Error bounds on the spin population of V in quintet VF

VF has a bond of 1.79 Å, with z pointing from V to F. Ĥ is the Coulomb Hamiltonian of 12 electrons (20 more are frozen) in 10 orbitals: 7σ² 8σ² 3π⁴ 9σ¹ 4π¹ 1δ² of Hartree–Fock (ROHF) in def2-TZVP, and the 2 virtual combinations closest to the MINAO space. The open π shell mixes σ with δ, and labels give the larger part. Its rounded integrals define a finite-basis problem, not the continuum one. Energies are in mEh, with totals counted from E(ROHF) = −1042.424 Eh. The spin-averaged Fock levels are 7σ −1463 (94% on F), 8σ −592 (94% on F), 3π −569/−562, 9σ −109 (99% on V), 4π −85/229, 1δ −80/−75 and 10σ 264 (94% on V). Percentages are uncertified weights of orbitals on atoms and, below, of vectors in excitations i → a of the ROHF determinant (only the largest are listed).

ψ is the lowest of 2060 ⁵B₁ states (in C₂v), and A is the spin population of V, n↑ − n↓ on that atom for the largest S_z. Operators are projected on these states. Atomic orbitals are the valence MINAO functions, projected on the active orbitals and Löwdin-orthogonalized. Enclose ⟨A⟩ in ψ from the means E, a and standard deviations σ, Δ of Ĥ, A in trial states φ: configuration interaction truncated by excitation rank. A sharp floor under the second level may be used. Bounds are rounded outwards. Widths are taken from the printed bounds; other table entries, intermediate steps and diagnostics use unrounded values.

As an exception, ratios quoted in the text come from the printed numbers. Bounds on sin θ are rounded up, and the worst-case cos θ down.

The one-electron matrix of n↑ has the rounded eigenvalues 0 (×4), 1 (×6). Filling the unrounded ones from either end with 8 up spins and 4 down spins gives A₋ = 0 ≤ A ≤ A₊ = 6. Shell by shell, ROHF gives 0.9895 (9σ) + 0.9777 (4π) + 2×0.9892 (1δ) ≈ 3.946. The determinant's Δ² = 0.402² is 37% 3π → 4π, 28% 8σ → 10σ and 15% 7σ → 10σ, and its σ² = 85.6² is 37% 8σ 3π → 4π 10σ, 15% 8σ² → 10σ² and 15% 3π² → 4π². The second ⁵B₁ level (93% 1δ → 10σ), rounded down, is β = 61. A verified Cholesky factorization of Ĥ − β plus a rank-one term proves that only ψ lies below it (this step needs the whole matrix, and is not timed below).

Write ψ = φ cos θ + χ sin θ, with χ ⊥ φ. Any admixture of levels above β adds to the spread of φ's energy, so (Temple, Eckart) tan θ ≤ σ/(β − E), which for CISD is 32.20/(61 + 6.2): at worst, sin θ = 0.433 and cos θ = 0.9013. If B ⪰ 0 has mean b in φ, Cauchy–Schwarz gives ⟨B⟩ ≥ ⟨ψ|B|φ⟩²/b ≥ (b cos θ − Δ sin θ)²/b for a positive bracket (Weinhold). Here a = 3.965 and Δ = 0.4225. For B = A the bracket is 3.965×0.9013 − 0.4225×0.433 = 3.391, so ⟨A⟩ ≥ 3.391²/3.965 ≈ 2.90. For B = 6 − A the bracket is 2.035×0.9013 − 0.4225×0.433 = 1.651, so ⟨A⟩ ≤ 6 − 1.651²/2.035 ≈ 4.7.

The same steps for each trial state, with the milliseconds taken to find it, give:
φ | dimension | ms | E | σ | a | Δ | sin θ ≤ | lower | upper
ROHF | 1 | <0.1 | 0.0 | 85.6 | 3.946 | 0.402 | 0.815 | 0.97 | 5.64
CIS | 23 | 0.2 | −0.4 | 85.7 | 3.962 | 0.397 | 0.813 | 0.99 | 5.64
CISD | 204 | 2 | −6.2 | 32.2 | 3.965 | 0.422 | 0.433 | 2.90 | 4.66
CISDT | 842 | 46 | −6.5 | 5.85 | 3.965 | 0.424 | 0.0864 | 3.86 | 4.06
CISDTQ | 1661 | 380 | −6.5 | 0.196 | 3.9646 | 0.424 | 0.00291 | 3.9621 | 3.9672
CISDTQ5 | 2019 | 660 | −6.5 | 0.00567 | 3.96463 | 0.424 | 8.41×10⁻⁵ | 3.96455 | 3.96470

The ROHF value, 3.945654, is first excluded by CISDTQ, and CISDTQ5 proves that correlation in this space raises ⟨A⟩ by 0.01889 to 0.01905. ⟨A⟩ is positive, as ROHF is the first to prove. The width at CISDTQ5 is 0.79% of 0.0189, the distance from ROHF's 3.9457 to the uncertified true 3.9646.

Diagonalization (uncertified) gives E₀ = −6.49 and ⟨A⟩ = 3.964628, and locates the slack. For some of the trial states, the table compares the bound on sin θ that an exact E₀ would allow with the true value, and then shows what the error χ is made of and how much it changes ⟨A⟩:
φ | E − E₀ | Eckart's √((E − E₀)/(β − E₀)) | true sin θ | χ | unsigned cosine of χ and (A − a)φ | linear term, sin 2θ ⟨χ, Aφ⟩ | ⟨A⟩ − a
CISD | 0.31 | 0.069 | 0.012 | 74% triples | 0.0076 | −7.7×10⁻⁵ | −0.00013
CISDT | 0.013 | 0.014 | 0.0028 | 84% quadruples | 0.029 | −6.8×10⁻⁵ | −7.9×10⁻⁵

At CISDT, the bound on sin θ is 31 times the truth: it allows for an error only 67.5 above E₀, while the root-mean-square excitation is 2090. For CISDT, (A − a)φ is 97% singles and χ mainly quadruples, and taking the two as parallel overstates the linear term 34-fold.

With CISDTQ5's sin θ ≤ 8.41×10⁻⁵, other observables are bounded too:
observable | range | ROHF | a | Δ | lower | upper
dipole moment μ_z, Σqz over all charges q, about the centre of nuclear charge (in D) | [−7.9, 52.2] | −3.2945 | −3.1037 | 3.28 | −3.1043 | −3.1031
occupation of 4π, the number of electrons in that shell | [0, 4] | 1 | 1.003508 | 0.0667 | 1.003496 | 1.003520